Bosons in a Landau level at ν = 1 with V₀, V₂ and V₄ repulsion: bounds in the thermodynamic limit

Bosons are restricted to a Landau level of the infinite plane, at filling ν = 1. Pairs of relative angular momentum m have the energies V₀ = 1, V₂ = 0.8 and V₄ = 0.6, and the others none. The magnetic length is 1. Bound e, the least energy per particle of a translation-invariant state.

Bounds are rounded outwards (lower ones down, upper ones up). Gaps come from the printed numbers.

Uncorrelated bosons have e₀ = 2ν Σ V_m = 4.8. A condensate with one vortex per cell has e = ν Σ_G u(G) over the reciprocal lattice, with u = Σ V_m L_m(G²) exp(−G²/2) = (12/5 − 4 G² + (11/5) G⁴ − (2/5) G⁶ + (1/40) G⁸) exp(−G²/2). Averaged over translations, these bound e from above. Each u is taken at the unrounded G, and r collects the further shells and the rounding.
Triangular, G ≈ 0, 2.69, 4.67, 5.39: 1·[2.4 + 6·0.151 + 6·0.0459 + 6·0.00484 + r] ≤ 3.62, with r ≈ 0.002.
Square, G ≈ 0, 2.51, 3.54, 5.01: 1·[2.4 + 4·0.167 + 4·0.241 + 4·0.0171 + r] ≤ 4.12, with r ≈ 0.018.
Centred rectangular of aspect 7.5 (the best of 32 further shapes), G ≈ 0, 1.29, 2.59, 3.88: 1·[2.4 + 2·0.0821 + 2·0.155 + 2·0.193 + r] ≤ 3.42, with r ≈ 0.156.

The pair projector on m has the Fourier transform 4π L_m(q²) exp(−q²/2), with Laguerre's L_m. A positive-definite interaction costs at least its Hartree energy less its self-energy, which for that projector is ν − (−1)^m per particle. Pairs with odd m don't occur, so their energies can be changed freely, and the others can be lowered. So use any pair energies w_m with w_m ≤ V_m for even m and P(x) = Σ w_m L_m(x) ≥ 0 for x = q² ≥ 0. Then e ≥ 2 Σ_odd w_m.
With w₀, …, w₃ = 1, 0.41, 0.29, 0, Σ w_m L_m(x) = 1.7 − 0.99 x + 0.29 x²/2!. An exact root count shows P ≥ 0, with a local minimum of 0.010 at q ≈ 1.85. So e ≥ 0·1.29 + 2·0.41 ≥ 0.82.
With w₀, …, w₇ = 1, 0.521, 0.493, 0.302, 0.262, 0.095, 0, −0.012, Σ w_m L_m(x) = 2.661 − 3.852 x + 3.669 x²/2! − 1.88 x³/3! + 0.317 x⁴/4! + 0.157 x⁵/5! − 0.084 x⁶/6! + 0.012 x⁷/7!. An exact root count shows P ≥ 0, with local minima of 0.00073 at q ≈ 1.31, 0.016 at q ≈ 2.71 and 17 at q ≈ 4.70. So e ≥ 0·1.755 + 2·0.906 ≥ 1.81.

The table gives the best such bound, with w_m to six places, as more m are used, so its rows are separate certificates that can beat the more coarsely rounded working above. It also describes the dual optimum (uncertified): the rings where P = 0, which carry all its structure factor, and its pairs per particle in each channel, which would be 2 without correlations.
m ≤ | e ≥ | gap | first rings, q | pairs, m = 0, 2, … | time
1 | 0.00 | 248% | – | – | 0.2 s
3 | 0.82 | 188% | 1.85 | 0.83, 0 | 0.4 s
5 | 1.55 | 136% | 1.41, 2.95 | 1.55, 0, 0 | 0.3 s
7 | 1.82 | 116% | 1.31, 2.71, 4.75 | 1.82, 0, 0, 6.87 | 0.3 s
9 | 1.82 | 116% | 1.31, 2.71, 4.75 | 1.82, 0, 0, 6.87 | 0.3 s
13 | 1.83 | 115% | 1.31, 2.69, 4.56 | 1.84, 0, 0, 6.36 | 0.3 s
21 | 1.85 | 114% | 1.30, 2.67, 4.30 | 1.85, 0, 0, 6.07 | 0.5 s
33 | 1.85 | 114% | 1.30, 2.67, 4.24 | 1.86, 0, 0, 6.02 | 0.8 s
So 1.85 ≤ e ≤ 3.42, with the lower bound from the row m ≤ 21, whose own certificate isn't printed. Gaps are shares of e₀ − 3.42 = 1.38, and include the trial state's error.

Other fillings, with m ≤ 21:
ν | e ≥ | e ≤ | best state tried
2/3 | 0.96 | 2.28 | centred rectangular of aspect 7.5
3/2 | 3.21 | 5.13 | centred rectangular of aspect 7.5
3 | 7.41 | 10.25 | centred rectangular of aspect 7.5
6 | 16.14 | 20.50 | centred rectangular of aspect 7.5
20 | 57.92 | 68.33 | centred rectangular of aspect 7.5